Sturmian bounds for H₆⁵⁺ as a piece of the triangular lattice

Nuclei 1–6, each of charge 1, are fixed in the xy plane at (0,1), (2,1), (3,0), (4,1), (6,1) and (8,1), with x in units of 0.5 and y in units of 0.5√3. An electron in ℝ³, at distances r₁, …, r₆ from them, has H = −½Δ − 1/r₁ − … − 1/r₆ in atomic units. We enclose its ground energy E.

Bounds are rounded outwards (lower ones down, upper ones up), and the ratios Mv/v up for E's lower bound and down for its upper one. Gaps and percentages of −E come from the printed bounds.

The point group is Cs, and no two sites are equivalent. The table gives the distances Rᵢⱼ, the potential of the other charges Zⱼ, and ⟨H⟩ (rounded up) in each nucleus's own 1s orbital. Distances, overlaps and matrices are shown rounded, but used unrounded.
site | to 1 | to 2 | to 3 | to 4 | to 5 | to 6 | Σ Zⱼ/Rᵢⱼ | 1s energy
1 | 0 | 1 | 1.73 | 2 | 3 | 4 | 2.66 | −2.80
2 | 1 | 0 | 1 | 1 | 2 | 3 | 3.83 | −3.49
3 | 1.73 | 1 | 0 | 1 | 1.73 | 2.65 | 3.53 | −3.38
4 | 2 | 1 | 1 | 0 | 1 | 2 | 4.00 | −3.63
5 | 3 | 2 | 1.73 | 1 | 0 | 1 | 3.41 | −3.28
6 | 4 | 3 | 2.65 | 2 | 1 | 0 | 2.46 | −2.65
Site 4 gives E ≤ −3.63, and merging all 6 units of charge gives E ≥ −18.

In the inner product of −½Δ + k²/2, k/rᵢ = Σₙ Pᵢₙ/n, where Pᵢₙ projects on the n² Sturmians of shell n about site i (hydrogen orbitals, all with exponent k). So H ≥ −k²/2 exactly when K = Σ ZᵢPᵢₙ/n is at most k (Birman–Schwinger). Past shell N, replacing 1/n by 1/(N+1) raises K and gives a lower bound on E, while replacing it by 0 gives an upper bound. As Σₙ Pᵢₙ = 1, either leaves a finite matrix.

For N = 1, K ≤ 3 + ½Σ ZᵢPᵢ₁, and that sum's nonzero eigenvalues are those of Mᵢⱼ = S(Rᵢⱼ)Zⱼ, with the overlap S(R) = (1+kR)e^(−kR). For a positive v, the top one lies between the least and greatest (Mv)ᵢ/vᵢ (Collatz–Wielandt). At k = 3.7, S(1) = 0.116, S(1.73) = 0.012, S(2) = 0.0051, S(2.65) = 0.00060 and the rest are under 0.0005. Here are M and a v:
M | 1 | 2 | 3 | 4 | 5 | 6 | v | Mv/v
1 | 1 | 0.116 | 0.012 | 0.005 | <0.001 | <0.001 | 1 | 1.134
2 | 0.116 | 1 | 0.116 | 0.116 | 0.005 | <0.001 | 1 | 1.354
3 | 0.012 | 0.116 | 1 | 0.116 | 0.012 | 0.001 | 1 | 1.258
4 | 0.005 | 0.116 | 0.116 | 1 | 0.116 | 0.005 | 1 | 1.359
5 | <0.001 | 0.005 | 0.012 | 0.116 | 1 | 0.116 | 1 | 1.250
6 | <0.001 | <0.001 | 0.001 | 0.005 | 0.116 | 1 | 1 | 1.123
So K ≤ 3 + 1.359/2 ≤ 3.7, and E ≥ −6.845.
For the upper bound, K ≥ Σ ZᵢPᵢ₁. At k = 2.05, S(1) = 0.393, S(1.73) = 0.131, S(2) = 0.085, S(2.65) = 0.028, S(3) = 0.015 and S(4) = 0.0025. Here are M and a v:
M | 1 | 2 | 3 | 4 | 5 | 6 | v | Mv/v
1 | 1 | 0.393 | 0.131 | 0.085 | 0.015 | 0.003 | 12 | 2.069
2 | 0.393 | 1 | 0.393 | 0.393 | 0.085 | 0.015 | 21 | 2.057
3 | 0.131 | 0.393 | 1 | 0.393 | 0.131 | 0.028 | 19 | 2.086
4 | 0.085 | 0.393 | 0.393 | 1 | 0.393 | 0.085 | 22 | 2.058
5 | 0.015 | 0.085 | 0.131 | 0.393 | 1 | 0.393 | 15 | 2.081
6 | 0.003 | 0.015 | 0.028 | 0.085 | 0.393 | 1 | 8 | 2.079
So K reaches 2.057 ≥ 2.05, and E ≤ −2.10125.

More shells, with k tuned, give these bounds in interval arithmetic. Only functions invariant under Cs are needed, as the ground state is positive.
N | functions | tail 6/(N+1) | lower | upper | gap/(−E) | time
1 | 6 | 3 | −6.66 | −2.12 | 105% | 70 ms
2 | 24 | 2 | −4.88 | −3.11 | 41% | 60 ms
3 | 60 | 3/2 | −4.50 | −3.73 | 18% | 70 ms
4 | 120 | 6/5 | −4.38 | −4.05 | 7.7% | 90 ms
6 | 336 | 6/7 | −4.331 | −4.270 | 1.4% | 0.3 s
8 | 720 | 2/3 | −4.323 | −4.302 | 0.49% | 1.2 s
11 | 1716 | 1/2 | −4.3188 | −4.3120 | 0.16% | 6.2 s
From N = 6 to 11 the gap falls like N^−3.6. The upper bound passes site 4's −3.63 by N = 3. An uncertified Ritz calculation in 294 Gaussians gives −4.3163.

A cut only misprices the weight beyond it. Here, uncertified, are the N = 11 trial state's weights ⟨Pᵢₙ⟩ in percent, the Gaussians' ⟨1/rᵢ⟩ = −∂E/∂Zᵢ, and the same derivative of the N = 2 lower bound.
site | n=1 | 2 | 3 | 4 | 5 | 6 | 7 | n>7 | ⟨1/rᵢ⟩ | at N=2
1 | 4.2 | 16.0 | 31.1 | 27.8 | 12.4 | 4.1 | 1.7 | 2.7 | 0.637 | 0.934
2 | 35.8 | 38.2 | 19.5 | 3.7 | 1.4 | 0.5 | 0.3 | 0.6 | 1.21 | 1.54
3 | 30.7 | 43.5 | 20.5 | 2.9 | 1.2 | 0.4 | 0.2 | 0.6 | 1.16 | 1.42
4 | 48.4 | 37.0 | 12.2 | 1.0 | 0.8 | 0.1 | 0.1 | 0.4 | 1.37 | 1.59
5 | 12.3 | 24.4 | 32.5 | 20.0 | 6.5 | 2.0 | 0.8 | 1.5 | 0.809 | 1.00
6 | 1.0 | 4.9 | 14.5 | 25.1 | 25.8 | 15.2 | 6.1 | 7.4 | 0.457 | 0.808
So ⟨−½Δ⟩ ≈ −4.316 + 0.637 + 1.21 + 1.16 + 1.37 + 0.809 + 0.457 ≈ 1.3. Cutting only some sites from 8 shells to 2 drops the lower bound from −4.323 to −4.560 for {6} (5.5% of −E), −4.449 for {1} (2.9%), −4.401 for {5} (1.8%), −4.341 for {2} (0.42%), −4.338 for {3} (0.35%) and −4.331 for {4} (0.19%).

Multiplying every length by t, at N = 8, with the nuclear repulsion U ≥ 9.949/t:
t | E | gap/(−E) | E + U at least
0.25 | [−9.8712, −9.8626] | 0.087% | 29.9
0.5 | [−6.777, −6.765] | 0.18% | 13.1
0.75 | [−5.249, −5.233] | 0.31% | 8.01
1 | [−4.323, −4.302] | 0.49% | 5.62
1.25 | [−3.696, −3.671] | 0.68% | 4.26
1.5 | [−3.242, −3.210] | 1.0% | 3.39
2 | [−2.625, −2.576] | 1.9% | 2.34
E rises with t (Lieb–Simon), so each row's lower bound holds out to the next, starting from −18 at t = 0. That keeps E + U above hydrogen's −0.5 for all t ≤ 2.